A lower bound worked in full for nitrosoallene (C₃H₃NO), (4e, 4o)

The model geometry is Cs, with these bond lengths in Å: C1–C2 1.29; C2–C3 1.32; C3–N 1.39; N–O 1.22; C1–H1, C1–H2 1.08; C3–H3 1.09. Angles: C1–C2–C3 180°, N–C3–C2 119°, O–N–C3 116°, H3–C3–C2 121°, H1–C1–C2 122°. Dihedrals: N–C3–C1–H1 −90°, O–N–C3–C2 180°, H3–C3–C1–H1 90°. H is the Coulomb Hamiltonian of 4 electrons in the 4 natural orbitals of a ¹A′ CASSCF/def2-SVP solution, with 16 inner orbitals (14 a′, 2 a″) kept full.

Orbitals (Cs labels; main atomic weights):
1 (a′): σ(C3–N); N 2p 50%, C3 2p 32%
2 (a″): π(N–O); O 2p 58%, N 2p 39%
3 (a″): π*(N–O); N 2p 53%, O 2p 41%
4 (a′): σ*(C3–N); C3 2p 32%, N 2p 26%, C3 2s 19%

With E_pq = Σ_σ a†_pσ a_qσ, and leaving out the constant energy of the nuclei and inner orbitals, H = Σ h_pq E_pq + ½ Σ (pq|rs)(E_pq E_rs − δ_qr E_ps). The integrals below, rounded to whole millihartrees (mEh), define this finite model, whose lower bounds say nothing about the continuum. Those not related to them by permutation symmetry are zero.
h₁₁ = −2408, h₂₂ = −1959, h₃₃ = −1692, h₄₄ = −1331, h₁₄ = 255, h₂₃ = −127
(11|11) = 760, (22|22) = 571, (33|33) = 597, (44|44) = 789, (11|22) = 419, (11|33) = 466, (11|44) = 748, (22|33) = 568, (22|44) = 423, (33|44) = 477
(12|12) = 13, (13|13) = 20, (14|14) = 195, (23|23) = 195, (24|24) = 10, (34|34) = 19
(11|14) = −70, (11|23) = 113, (12|13) = 16, (12|24) = −10, (12|34) = −13, (13|24) = −12, (13|34) = −18, (14|22) = −96, (14|23) = −47, (14|33) = −118, (14|44) = −75, (22|23) = −72, (23|33) = −34, (23|44) = 121, (24|34) = 13

Enclose its lowest singlet energy E by a trial state and a certificate short enough to check.

Energy bounds are rounded outwards (lower ones down, upper ones up), and floors on eigenvalues and the certificate's constant are rounded down. Gaps come from the printed energies.

The determinant Φ with occupations |2200⟩ has E₀ = 2h₁₁ + 2h₂₂ + (11|11) + (22|22) + 4(11|22) − 2(12|12) = −5753. These orthogonal functions have its spin:
E₃₂²Φ/2, with coupling to Φ (23|23) = 195, lies −2h₂₂ + 2h₃₃ − (22|22) + (33|33) − 4(11|22) + 4(11|33) + 2(12|12) − 2(13|13) = 734 above it
E₄₁²Φ/2, with coupling to Φ (14|14) = 195, lies −2h₁₁ + 2h₄₄ − (11|11) + (44|44) − 4(11|22) + 4(22|44) + 2(12|12) − 2(24|24) = 2205 above it
E₃₂E₄₁Φ, with squared norm 4 and coupling to Φ −2(13|24) + 4(14|23) = −164
E₃₁²E₄₂²Φ/4, with coupling to Φ 0
On Φ and these, H − E₀ has the lower triangle [0; 195, 734; 195, 0, 2205; −164, −162, −162, 7292; 0, 195, 195, −164, 2963]. The coefficients 1, −0.25, −0.09, 0.02, 0.02 give E ≤ −5753 − 71.9025/1.0726 ≤ −5820.03. Full CI, which is numerically exact, gives E ≤ −5821.195, so the correlation energy E₀ − E is 68.195 mEh.

On 4 electrons, H is a sum over pairs of K = (h + h′)/3 + v, where h and h′ act on the pair's two electrons and v is their repulsion. A singlet has on average 3 singlet and 3 triplet pairs. Each costs at least K's lowest eigenvalue for its spin (the D condition). The normalized pair 11 has 2×(−2408)/3 + 760 = −845.3, and 12 has (−2408 − 1959)/3 + 419 ± 13. Here are K's blocks, as rounded lower triangles, each with a floor on its eigenvalues that was proved by exact elimination.
Singlet 11, 14, 22, 23, 33, 44: [−845.3; 21.2, −303.3; 13.0, −14.1, −735.0; 22.6, −25.0, −161.7, −454.0; 20.0, −25.5, 195.0, −108.0, −531.0; 195.0, 14.1, 10.0, 18.4, 19.0, −98.3] ≥ −897.8
Singlet 12, 13, 24, 34: [−1023.7; 86.7, −880.7; −21.0, −60.0, −663.7; −59.0, −51.0, 91.7, −511.7] ≥ −1066.8
Triplet 12, 13, 24, 34: [−1049.7; 54.7, −920.7; 1.0, 34.0, −683.7; 35.0, 15.0, 65.7, −549.7] ≥ −1071.8
Triplet 14, 23: [−693.3; −1.0, −844.0] ≥ −844.1
So E ≥ −3×1066.8 − 3×1071.8 = −6415.8, a gap of 872% of the correlation energy.

Holes give the Q condition. The full shell has the Fock elements F₁₁ = −2408 + 760 + 2×419 − 13 + 2×466 − 20 + 2×748 − 195 = 1390, F₂₂ = −1959 + 571 + 2×419 − 13 + 2×568 − 195 + 2×423 − 10 = 1214, F₃₃ = −1692 + 597 + 2×466 − 20 + 2×568 − 195 + 2×477 − 19 = 1693, F₄₄ = −1331 + 789 + 2×748 − 195 + 2×423 − 10 + 2×477 − 19 = 2530, F₁₄ = −290 and F₂₃ = 206, and the energy tr(h + F) = −563. Its 4 holes have −F for h and the same repulsion, and form 3 singlet and 3 triplet pairs.
Singlet 11, 14, 22, 23, 33, 44: [−166.7; 37.7, −363.7; 13.0, −14.1, −238.3; 22.6, −25.0, −198.9, −206.0; 20.0, −25.5, 195.0, −145.2, −531.7; 195.0, 30.6, 10.0, 18.4, 19.0, −897.7] ≥ −948.3
Singlet 12, 13, 24, 34: [−436.0; 60.3, −541.7; −9.3, −60.0, −815.0; −59.0, −39.3, 65.3, −911.7] ≥ −949.3
Triplet 12, 13, 24, 34: [−462.0; 28.3, −581.7; −10.7, 34.0, −835.0; 35.0, 3.3, 39.3, −949.7] ≥ −964.8
Triplet 14, 23: [−753.7; −1.0, −596.0] ≥ −753.8
So E ≥ −563 − 3×949.3 − 3×964.8 = −6305.3, a gap of 710%.

Subtracting squares first does better. Let γ_pq = ⟨E_pq⟩ and Γ_pq,rs = Σ_στ ⟨a†_pσ a†_qτ a_sτ a_rσ⟩ = Γ_qp,sr = Γ_rs,pq in a real state, so that ⟨H⟩ = Σ h_pq γ_pq + ½ Σ (pr|qs) Γ_pq,rs. ‖B‖² is ⟨B†B⟩ summed over any spin components, P†_pq = a†_p↑a†_q↓ + a†_q↑a†_p↓ (one term if p = q), and σ_pq = a†_p σ a_q with Pauli's matrices.
s₁ = ‖P†₂₂ − 0.45P†₂₃ + 0.24P†₃₃‖² = 1.4626 − 1.2025γ₂₂ − 0.2601γ₃₃ + 1.116γ₂₃ + 0.5Γ₂₂,₂₂ + 0.2025Γ₂₃,₂₃ + 0.2025Γ₂₃,₃₂ + 0.0288Γ₃₃,₃₃ − 0.9Γ₂₂,₂₃ + 0.24Γ₂₂,₃₃ − 0.216Γ₂₃,₃₃
s₂ = ‖P†₁₄ + 0.57P†₁₁‖² = 2.3249 − 1.3249γ₁₁ − γ₄₄ − 1.14γ₁₄ + 0.16245Γ₁₁,₁₁ + Γ₁₄,₁₄ + Γ₁₄,₄₁ + 1.14Γ₁₁,₁₄
s₃ = ‖E₁₂ + 0.9E₁₃ − 0.1E₄₃ − 0.09E₄₂‖² = 1.0081γ₂₂ + 0.82γ₃₃ + 1.818γ₂₃ + Γ₁₂,₂₁ + 0.81Γ₁₃,₃₁ + 0.0081Γ₂₄,₄₂ + 0.01Γ₃₄,₄₃ − 0.18Γ₁₂,₂₄ + 1.8Γ₁₂,₃₁ − 0.162Γ₁₂,₃₄ − 0.2Γ₁₃,₂₄ − 0.18Γ₁₃,₃₄ + 0.018Γ₂₄,₄₃
s₄ = ‖P†₂₂ + 0.26P†₃₃ + 0.16P†₁₁‖² = 1.0932 − 0.0256γ₁₁ − γ₂₂ − 0.0676γ₃₃ + 0.0128Γ₁₁,₁₁ + 0.5Γ₂₂,₂₂ + 0.0338Γ₃₃,₃₃ + 0.16Γ₁₁,₂₂ + 0.0416Γ₁₁,₃₃ + 0.26Γ₂₂,₃₃
s₅ = ‖E₁₄ + 0.1E₄₁ − 0.1E₂₃ − 0.08E₃₂‖² = 0.01γ₁₁ + 0.0064γ₂₂ + 0.01γ₃₃ + γ₄₄ + 1.01Γ₁₄,₄₁ + 0.0164Γ₂₃,₃₂ + 0.2Γ₁₁,₄₄ − 0.18Γ₁₂,₄₃ − 0.216Γ₁₃,₄₂ + 0.016Γ₂₂,₃₃
s₆ = ‖P†₁₁ + 0.12P†₂₃ + 0.1P†₄₄‖² = 1.0388 − γ₁₁ − 0.0144γ₂₂ − 0.0144γ₃₃ − 0.01γ₄₄ + 0.5Γ₁₁,₁₁ + 0.0144Γ₂₃,₂₃ + 0.0144Γ₂₃,₃₂ + 0.005Γ₄₄,₄₄ + 0.24Γ₁₁,₂₃ + 0.1Γ₁₁,₄₄ + 0.024Γ₂₃,₄₄
s₇ = ‖σ₁₄ − 0.1σ₄₁ + 0.03σ₃₂‖² = 0.03γ₁₁ + 0.0027γ₂₂ + 3γ₄₄ − 2.02Γ₁₄,₁₄ − 1.01Γ₁₄,₄₁ − 0.0018Γ₂₃,₂₃ − 0.0009Γ₂₃,₃₂ + 0.6Γ₁₁,₄₄ − 0.12Γ₁₂,₃₄ − 0.06Γ₁₂,₄₃ + 0.012Γ₁₃,₂₄ + 0.006Γ₁₃,₄₂
s₈ = ‖E₁₃ − 0.86E₁₂ + 0.33E₄₃ + 0.06E₄₂‖² = 0.7432γ₂₂ + 1.1089γ₃₃ − 1.6804γ₂₃ + 0.7396Γ₁₂,₂₁ + Γ₁₃,₃₁ + 0.0036Γ₂₄,₄₂ + 0.1089Γ₃₄,₄₃ − 0.1032Γ₁₂,₂₄ − 1.72Γ₁₂,₃₁ + 0.12Γ₁₂,₃₄ − 0.5676Γ₁₃,₂₄ + 0.66Γ₁₃,₃₄ + 0.0396Γ₂₄,₄₃
s₉ = ‖E₂₃ + 0.24E₃₂ + 0.12E₁₄ − 0.04E₄₁‖² = 0.0016γ₁₁ + 0.0576γ₂₂ + γ₃₃ + 0.0144γ₄₄ + 0.016Γ₁₄,₄₁ + 1.0576Γ₂₃,₃₂ − 0.0096Γ₁₁,₄₄ − 0.0224Γ₁₂,₄₃ + 0.2208Γ₁₃,₄₂ + 0.48Γ₂₂,₃₃

In ⟨H⟩ − 345.9s₁ − 37.8s₂ − 46s₃ − 49s₄ − 437s₅ − 170.1s₆ − 91s₇ − 31s₈ − 5s₉, these coefficients change:
constant: −1.4626×345.9 − 2.3249×37.8 − 1.0932×49 − 1.0388×170.1 ≥ −824.07
γ₁₁: −2408 + 1.3249×37.8 + 0.0256×49 − 0.01×437 + 170.1 − 0.03×91 − 0.0016×5 ≈ −2193.67
γ₂₂: −1959 + 1.2025×345.9 − 1.0081×46 + 49 − 0.0064×437 + 0.0144×170.1 − 0.0027×91 − 0.7432×31 − 0.0576×5 ≈ −1564.35
γ₃₃: −1692 + 0.2601×345.9 − 0.82×46 + 0.0676×49 − 0.01×437 + 0.0144×170.1 − 1.1089×31 − 5 ≈ −1677.74
γ₄₄: −1331 + 37.8 − 437 + 0.01×170.1 − 3×91 − 0.0144×5 ≈ −2001.57
γ₁₄: 510 + 1.14×37.8 ≈ 553.09
γ₂₃: −254 − 1.116×345.9 − 1.818×46 + 1.6804×31 = −671.56
Γ₁₁,₁₁: 380 − 0.16245×37.8 − 0.0128×49 − 0.5×170.1 ≈ 288.18
Γ₁₂,₂₁: 13 − 46 − 0.7396×31 ≈ −55.93
Γ₁₃,₃₁: 20 − 0.81×46 − 31 = −48.26
Γ₁₄,₁₄: 748 − 37.8 + 2.02×91 = 894.02
Γ₁₄,₄₁: 195 − 37.8 − 1.01×437 + 1.01×91 − 0.016×5 = −192.34
Γ₂₂,₂₂: 285.5 − 0.5×345.9 − 0.5×49 = 88.05
Γ₂₃,₂₃: 568 − 0.2025×345.9 − 0.0144×170.1 + 0.0018×91 ≈ 495.67
Γ₂₃,₃₂: 195 − 0.2025×345.9 − 0.0164×437 − 0.0144×170.1 + 0.0009×91 − 1.0576×5 ≈ 110.13
Γ₂₄,₄₂: 10 − 0.0081×46 − 0.0036×31 ≈ 9.52
Γ₃₃,₃₃: 298.5 − 0.0288×345.9 − 0.0338×49 ≈ 286.88
Γ₃₄,₄₃: 19 − 0.01×46 − 0.1089×31 ≈ 15.16
Γ₄₄,₄₄: 394.5 − 0.005×170.1 ≈ 393.65
Γ₁₁,₁₄: −140 − 1.14×37.8 ≈ −183.09
Γ₁₁,₂₂: 13 − 0.16×49 = 5.16
Γ₁₁,₂₃: 32 − 0.24×170.1 ≈ −8.82
Γ₁₁,₃₃: 20 − 0.0416×49 ≈ 17.96
Γ₁₁,₄₄: 195 − 0.2×437 − 0.1×170.1 − 0.6×91 + 0.0096×5 ≈ 36.04
Γ₁₂,₂₄: −20 + 0.18×46 + 0.1032×31 ≈ −8.52
Γ₁₂,₃₁: 32 − 1.8×46 + 1.72×31 = 2.52
Γ₁₂,₃₄: −24 + 0.162×46 + 0.12×91 − 0.12×31 ≈ −9.35
Γ₁₂,₄₃: −94 + 0.18×437 + 0.06×91 + 0.0224×5 ≈ −9.77
Γ₁₃,₂₄: −26 + 0.2×46 − 0.012×91 + 0.5676×31 ≈ −0.3
Γ₁₃,₃₄: −36 + 0.18×46 − 0.66×31 = −48.18
Γ₁₃,₄₂: −94 + 0.216×437 − 0.006×91 − 0.2208×5 ≈ −1.26
Γ₂₂,₂₃: −144 + 0.9×345.9 = 167.31
Γ₂₂,₃₃: 195 − 0.24×345.9 − 0.26×49 − 0.016×437 − 0.48×5 ≈ 89.85
Γ₂₃,₃₃: −68 + 0.216×345.9 ≈ 6.71
Γ₂₃,₄₄: 26 − 0.024×170.1 ≈ 21.92
Γ₂₄,₄₃: 26 − 0.018×46 − 0.0396×31 ≈ 23.94
Sharing each, unrounded, among its equal moments gives new integrals, and a new K.
Singlet 11, 14, 22, 23, 33, 44: [−886.08; 0.90, −696.73; 5.16, −14.14, −866.80; −6.24, −25.00, −39.98, −474.89; 17.96, −25.46, 89.85, −153.54, −544.73; 36.04, 24.30, 10.00, 15.50, 19.00, −547.08] ≥ −890.64
Singlet 12, 13, 24, 34: [−889.60; 2.33, −872.73; −8.08, −0.78, −756.12; −9.56, −49.91, 21.05, −734.27] ≥ −890.64
Triplet 12, 13, 24, 34: [−777.75; −0.19, −776.21; −0.44, 0.48, −775.16; 0.21, 1.73, −2.90, −764.60] ≥ −777.84
Triplet 14, 23: [−312.05; −1.00, −695.16] ≥ −695.17
So E ≥ −824.07 − 3×890.64 − 3×777.84 = −5829.51, a gap of 12%, and with the short trial state −5829.51 ≤ E ≤ −5820.03.

What each square buys, with the weights optimized afresh each time:
square | E ≥ with those up to it | E ≥ with all but it
s₁ | −5956.5 | −6065
s₂ | −5916.1 | −5853.1
s₃ | −5902.2 | −5861.8
s₄ | −5879.8 | −5850.0
s₅ | −5867.1 | −5869.3
s₆ | −5851.6 | −5867.1
s₇ | −5831.9 | −5838.8
s₈ | −5829.5 | −5831.9
s₉ | −5829.4 | −5829.5

A semidefinite program over all squares of aa, a†a† and a†a (DQG) certifies −5822.824 (a gap of 2.4%, in 0.04 s). Adding T1 and T2′, the sums of two squares of cubic operators whose three-electron terms cancel, gives −5821.200 (a gap of 0.0073%, in 0.1 s).